From density inequalities to an energy bound: Au¹¹⁺

The gold ion Au¹¹⁺ has 68 electrons and a fixed nucleus, with H = Σᵢ(−½∇ᵢ² − 79/rᵢ) + W (continuum, nonrelativistic, atomic units), where W sums 1/rᵢⱼ over 2278 pairs. A state with density ρ has kinetic energy T ≥ K∫ρ^(5/3) with K = 2.235 (Lieb–Thirring, with Frank, Hundertmark, Jex and Nam's constant), and ⟨W⟩ ≥ D(ρ) − C∫ρ^(4/3) with C = 1.68 (Lieb–Oxford), where D is the Hartree energy. Use them to bound Au¹¹⁺'s lowest energy E.

Bounds are rounded outwards (lower ones down, upper ones up). Gaps and percentages come from the printed numbers.

The Hartree–Fock determinant [Xe] 4f¹⁴ ¹S gives E ≤ −17832. It has T = 17832 against K∫ρ^(5/3) = 13235, and a repulsion 332 below its Hartree energy against the allowance C∫ρ^(4/3) = 725 (ρ spherically averaged). So Lieb–Thirring gives away 4597, or 26% of T, and Lieb–Oxford 393.

Without W, Lieb–Thirring gives E ≥ −1.471 × 79² × 68^(1/3) ≥ −37472, where the exact shells give −79²(2/2 + 8/8 + 18/18 + 32/32 + 8/50) ≥ −25963. To keep W, use D(ρ) ≥ ∫Vρ − D(σ), which drops D(ρ − σ) ≥ 0. Here σ is a sum of Gaussians of charges q and radii a, with the potential V = Σq erf(r/a)/r. Then E ≥ 68μ − D(σ) + ∫min[Kρ^(5/3) − Cρ^(4/3) − (79/r − V + μ)ρ], minimized over ρ at each point. With (q, a) = (1.4, 0.0089), (8.5, 0.043), (23.8, 0.14), (33.6, 0.4) and μ = −11, E ≥ −27364. That is still 1401 below the bare shells.

Instead, apply Lieb–Thirring only to a share ε of T, just to tame the concave term, and keep the rest exact. As f(ρ) = εKρ^(5/3) − Cρ^(4/3) ≥ −C²ρ/(4εK), that costs about εT + 68C²/(4εK) = 17832ε + 21.5/ε, which suggests ε ≈ 0.035. The full bound is best at ε = 0.034, which leaves 68 electrons in h = −0.483∇² − 79/r + V − C²/(0.136K), a shift of about 9.29. Then (q, a) = (1.3, 0.011), (5.2, 0.043), (15.7, 0.12), (32.3, 0.35), (13.5, 0.77) gives D(σ) ≤ 6737.21 (the unrounded sum of self-energies near 61.3, 251, 819, 1189, 94.4 and cross terms near 172, 191, 135, 25.7, 723, 537, 103, 1547, 307, 582) and, per electron, the lower bounds 1s² −2765.21, 2s² −470.57, 2p⁶ −451.90, 3s² −121.14, 3p⁶ −112.54, 3d¹⁰ −96.65, 4s² −37.37, 4p⁶ −33.75, 4d¹⁰ −27.17, 4f¹⁴ −18.47, 5s² −18.43, 5p⁶ −17.22, so E ≥ −12014.68 − 6737.21 ≥ −18752.

A better line under f is a tangent to its convex envelope g, taken at the local value of σ: f(ρ) ≥ g(σ) + g′(σ)(ρ − σ). For ε = 0.049, g = f above ρ = (C/(2εK))³ = 451, where the determinant has about 18 electrons. Now h = −0.4755∇² − 79/r + V + g′(σ), with (q, a) = (0.17, 0.0057), (1.2, 0.013), (5.2, 0.045), (15.6, 0.12), (33.2, 0.35), (12.7, 0.78). The tables give its terms at a few radii (adding V's parts as rounded), and then its filled levels beside the unscreened ones.

r | σ | V | g′(σ)
0.01 | 73400 | 17 + 87 + 128 + 146 + 107 + 18 = 503 | 226
0.03 | 8710 | 6 + 40 + 113 + 144 + 107 + 18 = 428 | 31.2
0.1 | 1020 | 2 + 12 + 52 + 119 + 104 + 18 = 307 | −4.05
0.3 | 74 | 0.6 + 4.0 + 17.3 + 52.0 + 85.7 + 17.5 = 177.1 | −6.44
1 | 0.969 | 0.2 + 1.2 + 5.2 + 15.6 + 33.2 + 11.8 = 67.2 | −6.44
3 | under 0.001 | 0.06 + 0.40 + 1.73 + 5.20 + 11.07 + 4.23 = 22.69 | −6.44

subshell | electrons | −79²/(1.902n²) | determinant's orbital energy | level ≥
1s | 2 | −3281 | −2714 | −2659.83
2s | 2 | −820 | −465 | −457.79
2p | 6 | −820 | −446 | −441.91
3s | 2 | −365 | −117 | −117.01
3p | 6 | −365 | −108 | −109.34
3d | 10 | −365 | −92.1 | −94.80
4s | 2 | −205 | −31.6 | −34.17
4p | 6 | −205 | −27.8 | −30.78
4d | 10 | −205 | −20.9 | −24.45
4f | 14 | −205 | −11.6 | −15.83
5s | 2 | −131 | −10.5 | −15.54
5p | 6 | −131 | −9.02 | −14.38

With D(σ) ≤ 6774.91 (the unrounded sum of self-energies near 2.02, 44.2, 240, 809, 1256, 82.5 and cross terms near 16.2, 22.0, 24.9, 18.2, 3.12, 150, 175, 128, 22.0, 714, 552, 95.4, 1579, 283, 557) and ∫[σg′(σ) − g(σ)] ≤ 243.01, E ≥ −11561.26 − 6774.91 − 243.01 ≥ −18580. Other shares, with σ refitted, give:

ε | constant shift: E ≥ | tangent: E ≥ | gain
0.01 | −19828 | −19826 | 2
0.02 | −18935 | −18901 | 34
0.1 | −19664 | −18739 | 925
0.2 | −21988 | −19241 | 2747

Evaluating each step in the determinant splits the gap (uncertified):

step | constant, ε = 0.034 | tangent, ε = 0.049
Lieb–Oxford | 393 | 393
Lieb–Thirring on εT | 156 | 225
replacing f by a line | 357 | 119
D(ρ − σ) | 2 | 1
the rest (orbital relaxation, mesh and rounding) | 12 | 10

The pointwise, constant and tangent bounds miss the determinant by 53%, 5.2% and 4.2% of its energy. In the last, Lieb–Oxford causes 53% of the gap. The bound −18580 closes 91% of the bare shells' gap. Onsager's smearing, which needs no share of T, gives the best bound, E ≥ −18152. The pointwise, constant and tangent bounds took 0.2, 0.6 and 3 seconds, but the constant one started from the σ of Onsager's bound, which took 3.